Li₄H¹²⁺ as a bow tie: a lower bound from the local energy, built term by term

An electron moves around these fixed nuclei, with positions (x, y, z) in bohr:
  1: charge 1 at (0, 0, 0)
  2: charge 3 at (0.348, 0.16, 0)
  3: charge 3 at (0.348, −0.16, 0)
  4: charge 3 at (−0.348, 0.16, 0)
  5: charge 3 at (−0.348, −0.16, 0)
E is the ground-state energy. In atomic units, without the constant repulsion between the nuclei, H = −∇²/2 + V, where V is the sum over the nuclei of −(charge)/(distance from the nucleus). Write Δ for ∇².
A variational calculation with many Gaussians gives E ≈ −26.51 (computed). The task is to prove a lower bound without a basis set.

Terms that are alike share a coefficient, and are written as sums:
  Σ is over all the nuclei
  Σ_A is over nucleus 1
  Σ_B is over nuclei 2, 3, 4 and 5
  Σ_K is over the pairs (2, 3) and (4, 5), 0.32 apart
  Σ_L is over the pairs (1, 2), (1, 3), (1, 4) and (1, 5), 0.38 apart
  Σ_T is over the triples (1, 2, 3) and (1, 4, 5)
Inside a sum, a, b and d are the electron's distances from the first, second and third nucleus. So |∇a| = 1 and Δa = 2/a, and c = ∇a·∇b is the cosine of the angle between the directions to the two nuclei. Also r² = x² + y² + z².

The local energy of φ = exp(−S) is
  W = Hφ/φ = V + ΔS/2 − |∇S|²/2.
For any state ψ, integration by parts gives ⟨ψ|H − W|ψ⟩ = ∫|∇ψ − ψ∇φ/φ|²/2 ≥ 0, so E ≥ inf W (Barta's inequality). Here S must be finite inside the region. It may have cusps, but no kink across a surface, which would add a delta function to W. W is concave in the coefficients of S, so optimizing them is a convex problem with one constraint for each configuration, and only a few constraints are active. Adding a multiple of f to S changes W at the rate Δf/2 − ∇S·∇f. It can raise the best bound by at most its coefficient times the sum of these rates, weighted by the active constraints' Lagrange multipliers. Limits are for ε → 0⁺. Where W diverges, the constraint is that its leading coefficient is not negative, and the rates are those of that coefficient. The rates use the printed coefficients. Multipliers and optimized values are only computed. The multipliers add up to 1, apart from those where W diverges, and negligible ones are left out. “Proved” means that W ≥ the bound was verified for all configurations by interval arithmetic on boxes, with 1/r as a coordinate far away, and with each pole bounded through its coefficient. Proved bounds are rounded down, and the gaps and their percentages come from the bounds and E as printed.

Start with S = α Σ_A(a) + β Σ_B(a), a product of orbitals on all the nuclei. W's poles at the nuclei must not be negative, so α ≥ 1 and β ≥ 3. But far away all the ∇a are parallel, so |∇S|² tends to at least 169, and the best bound is only −169/2. S needs each cusp only near its own nucleus.

Each new term comes from a scan of simple ones, with additive constants sized from the variational calculation. Every candidate in turn is added, with all the coefficients roughly optimized, and one is picked by how close its bound comes to the computed E, with a penalty for a long formula. The other candidates shown are sampled afterwards, favouring those that gain, but leaving out any that beat it or nearly tie. Pairs of the candidates shown are tried too, though some may be skipped. A pair is kept only if it looks clearly better than those tried that include the term picked and have no tiny coefficient. The search also tries dropping a term that it added earlier, or changing any additive constant in it. These tries are reported only when they are adopted.

Round 1. About 170 candidates are tried for a term γf, including these:
  f = ln(Σ(exp(−4a))), for which, with m for the sum, ∇m = Σ((−4 exp(−4a))∇a), Δm = Σ((16 − 8/a) exp(−4a)) and Δf = Δm/m − |∇m|²/m².
  f = Σ_K(ab/(a + b)), Δf = Σ_K(2a/(b(a + b)) + 2b/(a(a + b)) + 2c/(a + b) − 2a(2 + c)/(a + b)² − 2b(2 + c)/(a + b)² + 4ab(1 + c)/(a + b)³).
  f = ln(0.5 Σ_A(exp(−2.5a)) + Σ_B(exp(−2.5a))).
  f = Σ_L(a/(0.3 + b)), Δf = Σ_L(2/(a(0.3 + b)) − 2a/(b(0.3 + b)²) − 2c/(0.3 + b)² + 2a/(0.3 + b)³).
  f = Σ_K(1/(a + b)), Δf = Σ_K(−2/(a(a + b)²) − 2/(b(a + b)²) + 4(1 + c)/(a + b)³).
With all the coefficients optimized again:
  f | best γ | bound
  ln(Σ(exp(−4a))) | −1.0 | −27.9
  Σ_K(ab/(a + b)) | 3.1 | −42.5
  ln(0.5 Σ_A(exp(−2.5a)) + Σ_B(exp(−2.5a))) | −2.4 | −27.2
  Σ_L(a/(0.3 + b)) | −0.78 | −33.6
  Σ_K(1/(a + b)) | −0.32 | −57.1
Keep ln(0.5 Σ_A(exp(−2.5a)) + Σ_B(exp(−2.5a))), so that S = α Σ_A(a) + β Σ_B(a) + γ ln(0.5 Σ_A(exp(−2.5a)) + Σ_B(exp(−2.5a))).
With γ = −2.4, β = 0.17 and α = −0.44, E ≥ −27.23 is proved, which leaves a gap of 0.72 to the computed E.
At the optimum, the active constraints are:
  (1) (0.272, 0, 0.195), 0.26 from nuclei 2 and 3: multiplier 0.72
  (2) (0.44, 0.25, 0), 0.13 from nucleus 2: multiplier 0.23
  (3) (0, 0, 0.07), 0.070 from nucleus 1: multiplier 0.05

Round 2. About 120 candidates are tried for a term δf, including these:
  f = Σ_K((a − b)²/(a + b)²), Δf = Σ_K(4(a − b)/(a(a + b)²) − 4(a − b)/(b(a + b)²) + 4(1 − c)/(a + b)² − 4(a − b)²/(a(a + b)³) − 4(a − b)²/(b(a + b)³) + 12(1 + c)(a − b)²/(a + b)⁴).
  f = Σ_K(1/(a + b)).
  f = Σ_B(√(0.1 + a²)), Δf = Σ_B(3/√(0.1 + a²) − a²/((0.1 + a²)√(0.1 + a²))).
  f = 1/Σ(1/(0.2 + a)), for which, with m for the sum, ∇m = Σ((−1/(0.2 + a)²)∇a), Δm = Σ(2/(0.2 + a)³ − 2/(a(0.2 + a)²)) and Δf = 2|∇m|²/m³ − Δm/m².
With all the coefficients optimized again:
  f | rates at (1), (2), (3) | weighted sum | best δ | bound
  Σ_K((a − b)²/(a + b)²) | 5.4, 3.2, 2.2 | 4.7 | 0.018 | −27.14
  Σ_K(1/(a + b)) | 11, 28, −0.69 | 14 | 0.014 | −27.03
  Σ_B(√(0.1 + a²)) | 2.8, −6.7, 8.5 | 0.9 | 0.43 | −26.88
  1/Σ(1/(0.2 + a)) | −0.091, −0.18, 1.4 | −0.037 | −0.68 | −27.20
Keep Σ_B(√(0.1 + a²)), so that S = α Σ_A(a) + β Σ_B(a) + γ ln(0.5 Σ_A(exp(−2.5a)) + Σ_B(exp(−2.5a))) + δ Σ_B(√(0.1 + a²)).
With δ = 0.4, γ = −2.54, β = −0.21 and α = −0.49, E ≥ −26.9 is proved, which leaves a gap of 0.39.
At the optimum, the active constraints are:
  (1) (0.34, 0, 0.3), 0.34 from nuclei 2 and 3: multiplier 0.63
  (2) (0.19, 0, 0), 0.19 from nucleus 1: multiplier 0.28
  (3) (0.38, 0.2, 0), 0.051 from nucleus 2: multiplier 0.09

Round 3. About 110 candidates are tried for a term ηf, including these:
  f = y²/(0.3 + r²)², Δf = 2/(0.3 + r²)² − 28y²/(0.3 + r²)³ + 24r²y²/(0.3 + r²)⁴.
  f = Σ_L(ln(a² + b²)), Δf = Σ_L(12/(a² + b²) − 4a²/(a² + b²)² − 4b²/(a² + b²)² − 8abc/(a² + b²)²).
  f = y²/(0.03 + r²)², Δf = 2/(0.03 + r²)² − 28y²/(0.03 + r²)³ + 24r²y²/(0.03 + r²)⁴.
  f = Σ_K(ln(0.03 + ab)), Δf = Σ_K(2a/(b(0.03 + ab)) + 2b/(a(0.03 + ab)) + 2c/(0.03 + ab) − a²/(0.03 + ab)² − b²/(0.03 + ab)² − 2abc/(0.03 + ab)²).
  f = Σ_K((a − b)²/(a + b)²).
  f = Σ_K((a − b)⁴), Δf = Σ_K(8(a − b)³/a − 8(a − b)³/b + 24(1 − c)(a − b)²).
  f = z²/(0.3 + r²)², Δf = 2/(0.3 + r²)² − 28z²/(0.3 + r²)³ + 24r²z²/(0.3 + r²)⁴.
With all the coefficients optimized again:
  f | rates at (1), (2), (3) | weighted sum | best η | bound
  y²/(0.3 + r²)² | 3.9, 8.9, −3.3 | 4.7 | 0.035 | −26.75
  Σ_L(ln(a² + b²)) | −40.6, 144, −44.8 | 11 | 0.0020 | −26.86
  y²/(0.03 + r²)² | 18, 230, 4.7 | 76 | 0.00030 | −26.86
  Σ_K(ln(0.03 + ab)) | −16.5, 20.1, 75.5 | 2.0 | 0.012 | −26.87
  Σ_K((a − b)²/(a + b)²) | 2.0, 10, −52 | −0.62 | no gain (meaning under about 1% of what is left to gain)
  Σ_K((a − b)⁴) | 0, 0, −1.7 | −0.15 | −0.38 | −26.84
  z²/(0.3 + r²)² | −7.9, 8.9, 4.3 | −2.1 | −0.0092 | −26.87
Keep y²/(0.3 + r²)², so that S = α Σ_A(a) + β Σ_B(a) + γ ln(0.5 Σ_A(exp(−2.5a)) + Σ_B(exp(−2.5a))) + δ Σ_B(√(0.1 + a²)) + ηy²/(0.3 + r²)².
With η = 0.035, δ = 0.5, γ = −2.65, β = −0.36 and α = −0.5, E ≥ −26.76 is proved, which leaves a gap of 0.25.
At the optimum, the active constraints are:
  (1) (0.35, 0.31, 0.21), 0.26 from nucleus 2: multiplier 0.56
  (2) (0.21, 0, 0), 0.21 from nuclei 1, 2 and 3: multiplier 0.34
  (3) (0.33, 0.23, 0), 0.072 from nucleus 2: multiplier 0.1

Round 4. About 100 candidates are tried for a term ζf, including these:
  f = Σ_T(ln(a² + b² + d²)).
  f = Σ_L(ln(a² + b²)).
  f = 1/Σ(1/(0.2 + a)).
  f = ln(0.1 Σ_A(exp(−4a)) + Σ_B(exp(−4a))).
  f = Σ_K(ln(0.03 + (a − b)²)), Δf = Σ_K(4(a − b)/(a(0.03 + (a − b)²)) − 4(a − b)/(b(0.03 + (a − b)²)) + 4(1 − c)/(0.03 + (a − b)²) + 8(a − b)²(c − 1)/(0.03 + (a − b)²)²).
The rates are left out, because not all their weighted sums are reliable.
With all the coefficients optimized again:
  f | best ζ | bound
  Σ_T(ln(a² + b² + d²)) | 0.0050 | −26.715
  Σ_L(ln(a² + b²)) | 0.0030 | −26.711
  1/Σ(1/(0.2 + a)) | −0.47 | −26.741
  ln(0.1 Σ_A(exp(−4a)) + Σ_B(exp(−4a))) | −0.12 | −26.689
  Σ_K(ln(0.03 + (a − b)²)) | 0.00077 | −26.746
Keep ln(0.1 Σ_A(exp(−4a)) + Σ_B(exp(−4a))), so that S = α Σ_A(a) + β Σ_B(a) + γ ln(0.5 Σ_A(exp(−2.5a)) + Σ_B(exp(−2.5a))) + δ Σ_B(√(0.1 + a²)) + ηy²/(0.3 + r²)² + ζ ln(0.1 Σ_A(exp(−4a)) + Σ_B(exp(−4a))).
With ζ = −0.1, η = 0.036, δ = 0.48, γ = −2.37, β = −0.29 and α = −0.425, E ≥ −26.694 is proved, which leaves a gap of 0.18.
At the optimum, the active constraints are:
  (1) (0.34, 0, 0.33), 0.37 from nuclei 2 and 3: multiplier 0.5
  (2) (0, 0.175, 0), 0.18 from nucleus 1: multiplier 0.28
  (3) (0.21, 0, 0), 0.21 from nuclei 1, 2 and 3: multiplier 0.12
  (4) (0.37, 0.21, 0), 0.055 from nucleus 2: multiplier 0.1

Round 5. About 100 candidates are tried for a term κf, including these:
  f = ln(10 Σ_A(exp(−6a)) + Σ_B(exp(−6a))).
  f = z²/(0.1 + r²)², Δf = 2/(0.1 + r²)² − 28z²/(0.1 + r²)³ + 24r²z²/(0.1 + r²)⁴.
  f = ln(Σ(1/(0.2 + a)²)), for which, with m for the sum, ∇m = Σ((−2/(0.2 + a)³)∇a), Δm = Σ(6/(0.2 + a)⁴ − 4/(a(0.2 + a)³)) and Δf = Δm/m − |∇m|²/m².
  f = x²y²/(0.03 + r²)², Δf = 2x²/(0.03 + r²)² + 2y²/(0.03 + r²)² − 44x²y²/(0.03 + r²)³ + 24r²x²y²/(0.03 + r²)⁴.
  f = x²y²/(0.1 + r²)³, Δf = 2x²/(0.1 + r²)³ + 2y²/(0.1 + r²)³ − 66x²y²/(0.1 + r²)⁴ + 48r²x²y²/(0.1 + r²)⁵.
  f = Σ_L(1/(0.3 + ab)), Δf = Σ_L(−2a/(b(0.3 + ab)²) − 2b/(a(0.3 + ab)²) − 2c/(0.3 + ab)² + 2a²/(0.3 + ab)³ + 2b²/(0.3 + ab)³ + 4abc/(0.3 + ab)³).
With all the coefficients optimized again:
  f | rates at (1), (2), (3), (4) | weighted sum | best κ | bound
  ln(10 Σ_A(exp(−6a)) + Σ_B(exp(−6a))) | 16.4, −15.8, −21.3, −24.0 | −1.2 | −0.027 | −26.667
  z²/(0.1 + r²)² | −11, 59, 48, 13 | 18 | 0.0012 | −26.671
  ln(Σ(1/(0.2 + a)²)) | 9.9, −0.41, −4.4, −50 | −0.69 | −0.0059 | −26.686
  x²y²/(0.03 + r²)² | 1.8, 8.3, 8.0, −6.4 | 3.5 | 0.0087 | −26.664
  x²y²/(0.1 + r²)³ | 3.4, 14, 15, −14 | 6.0 | 0.0082 | −26.656
  Σ_L(1/(0.3 + ab)) | 39, −35, −54, −20 | 1.2 | 0.0099 | −26.679
Keep x²y²/(0.1 + r²)³, so that S = α Σ_A(a) + β Σ_B(a) + γ ln(0.5 Σ_A(exp(−2.5a)) + Σ_B(exp(−2.5a))) + δ Σ_B(√(0.1 + a²)) + ηy²/(0.3 + r²)² + ζ ln(0.1 Σ_A(exp(−4a)) + Σ_B(exp(−4a))) + κx²y²/(0.1 + r²)³.
With κ = 0.008, ζ = −0.2, η = 0.031, δ = 0.48, γ = −2.15, β = −0.295 and α = −0.293, E ≥ −26.659 is proved, which leaves a gap of 0.15.
At the optimum, the active constraints are:
  (1) (0.304, 0, 0.324), 0.36 from nuclei 2 and 3: multiplier 0.541
  (2) (0.084, 0.158, 0), 0.18 from nucleus 1: multiplier 0.36
  (3) (0.377, 0.198, 0), 0.048 from nucleus 2: multiplier 0.09
  (4) (0, 0.05, 0.16), 0.17 from nucleus 1: multiplier 0.009

Round 6. About 100 candidates are tried for a term νf, including these:
  f = Σ_L((a − b)³), Δf = Σ_L(−6a²/b + 30a + 6b²/a − 30b − 12ac + 12bc).
  f = Σ_K(ln(a + b)), Δf = Σ_K(2/(a(a + b)) + 2/(b(a + b)) − 2(1 + c)/(a + b)²).
  f = ln(Σ(1/(0.2 + a)²)).
  f = ln(10 Σ_A(exp(−6a)) + Σ_B(exp(−6a))).
  f = x²/(0.03 + r²), Δf = 2/(0.03 + r²) − 14x²/(0.03 + r²)² + 8r²x²/(0.03 + r²)³.
  f = Σ_L(ab/(a + b)), Δf = Σ_L(2a/(b(a + b)) + 2b/(a(a + b)) + 2c/(a + b) − 2a(2 + c)/(a + b)² − 2b(2 + c)/(a + b)² + 4ab(1 + c)/(a + b)³).
With all the coefficients optimized again:
  f | rates at (1), (2), (3), (4) | weighted sum | best ν | bound
  Σ_L((a − b)³) | −0.051, −0.77, −7.2, −2.2 | −0.97 | −0.046 | −26.621
  Σ_K(ln(a + b)) | −10, 3.8, 18, 1.0 | −2.4 | −0.014 | −26.629
  ln(Σ(1/(0.2 + a)²)) | 9.4, −1.2, −66, 0.10 | −1.3 | −0.011 | −26.644
  ln(10 Σ_A(exp(−6a)) + Σ_B(exp(−6a))) | 15, −18, −32, −16 | −1.4 | −0.032 | −26.617
  x²/(0.03 + r²) | 1.5, 9.1, −5.1, 17 | 3.8 | 0.0092 | −26.636
  Σ_L(ab/(a + b)) | −4.6, 4.5, 6.6, 3.7 | −0.24 | −0.037 | −26.652
Keep ln(10 Σ_A(exp(−6a)) + Σ_B(exp(−6a))), so that S = α Σ_A(a) + β Σ_B(a) + γ ln(0.5 Σ_A(exp(−2.5a)) + Σ_B(exp(−2.5a))) + δ Σ_B(√(0.1 + a²)) + ηy²/(0.3 + r²)² + ζ ln(0.1 Σ_A(exp(−4a)) + Σ_B(exp(−4a))) + κx²y²/(0.1 + r²)³ + ν ln(10 Σ_A(exp(−6a)) + Σ_B(exp(−6a))).
With ν = −0.03, κ = 0.01, ζ = −0.27, η = 0.036, δ = 0.49, γ = −1.863, β = −0.209 and α = −0.395, E ≥ −26.622 is proved, which leaves a gap of 0.11.
At the optimum, the active constraints are:
  (1) (0.42, 0, 0.31), 0.36 from nuclei 2 and 3: multiplier 0.47
  (2) (0.112, 0.177, 0), 0.21 from nucleus 1: multiplier 0.29
  (3) (0.28, 0, 0), 0.17 from nuclei 2 and 3: multiplier 0.13
  (4) (0.38, 0.21, 0), 0.059 from nucleus 2: multiplier 0.08
  (5) (0, 0.09, 0), 0.090 from nucleus 1: multiplier 0.03

Round 7. About 80 candidates are tried for a term τf, including these:
  f = Σ_K(ln(0.3 + ab)), Δf = Σ_K(2a/(b(0.3 + ab)) + 2b/(a(0.3 + ab)) + 2c/(0.3 + ab) − a²/(0.3 + ab)² − b²/(0.3 + ab)² − 2abc/(0.3 + ab)²).
  f = Σ_T(abd/(a + b + d)³).
  f = Σ_L(1/(a + b)), Δf = Σ_L(−2/(a(a + b)²) − 2/(b(a + b)²) + 4(1 + c)/(a + b)³).
  f = Σ_K(ln(0.3 + (a − b)²)), Δf = Σ_K(4(a − b)/(a(0.3 + (a − b)²)) − 4(a − b)/(b(0.3 + (a − b)²)) + 4(1 − c)/(0.3 + (a − b)²) + 8(a − b)²(c − 1)/(0.3 + (a − b)²)²).
  f = Σ_T(ln(a + b + d)).
  f = Σ_K((a − b)²), Δf = Σ_K(12 − 4a/b − 4b/a − 4c).
  f = ln(Σ(1/(0.2 + a))), for which, with m for the sum, ∇m = Σ((−1/(0.2 + a)²)∇a), Δm = Σ(2/(0.2 + a)³ − 2/(a(0.2 + a)²)) and Δf = Δm/m − |∇m|²/m².
With all the coefficients optimized again:
  f | rates at (1), (2), (3), (4), (5) | weighted sum | best τ | bound
  Σ_K(ln(0.3 + ab)) | −7.8, 7.3, 6.0, 9.2, 8.5 | 0.22 | 0.016 | −26.615
  Σ_T(abd/(a + b + d)³) | −0.13, −0.29, −0.98, 1.3, 1.5 | −0.12 | −0.048 | −26.614
  Σ_L(1/(a + b)) | 31.2, −16.7, −63.9, 21.1, −124 | −0.52 | no gain
  Σ_K(ln(0.3 + (a − b)²)) | 3.2, −2.1, 12, −21, 2.2 | 0.84 | 0.043 | −26.593
  Σ_T(ln(a + b + d)) | −12.2, 7.41, 25.9, −2.90, 24.9 | 0.30 | no gain
  Σ_K((a − b)²) | 0.95, −0.54, 3.6, −8.2, 0.73 | 0.12 | 0.084 | −26.610
  ln(Σ(1/(0.2 + a))) | 4.74, −1.20, −5.23, −11.4, −8.45 | 0.034 | no gain
Keep Σ_K(ln(0.3 + (a − b)²)), so that S = α Σ_A(a) + β Σ_B(a) + γ ln(0.5 Σ_A(exp(−2.5a)) + Σ_B(exp(−2.5a))) + δ Σ_B(√(0.1 + a²)) + ηy²/(0.3 + r²)² + ζ ln(0.1 Σ_A(exp(−4a)) + Σ_B(exp(−4a))) + κx²y²/(0.1 + r²)³ + ν ln(10 Σ_A(exp(−6a)) + Σ_B(exp(−6a))) + τ Σ_K(ln(0.3 + (a − b)²)).
With τ = 0.04, ν = −0.07, κ = 0.01, ζ = −0.44, η = 0.019, δ = 0.47, γ = −1.376, β = −0.119 and α = −0.406, E ≥ −26.596 is proved, which leaves a gap of 0.086.

In all, S = −0.406 Σ_A(a) − 0.119 Σ_B(a) − 1.376 ln(0.5 Σ_A(exp(−2.5a)) + Σ_B(exp(−2.5a))) + 0.47 Σ_B(√(0.1 + a²)) + 0.019y²/(0.3 + r²)² − 0.44 ln(0.1 Σ_A(exp(−4a)) + Σ_B(exp(−4a))) + 0.01x²y²/(0.1 + r²)³ − 0.07 ln(10 Σ_A(exp(−6a)) + Σ_B(exp(−6a))) + 0.04 Σ_K(ln(0.3 + (a − b)²))
gives E ≥ −26.596. The gap is 0.32% of the binding energy, −E.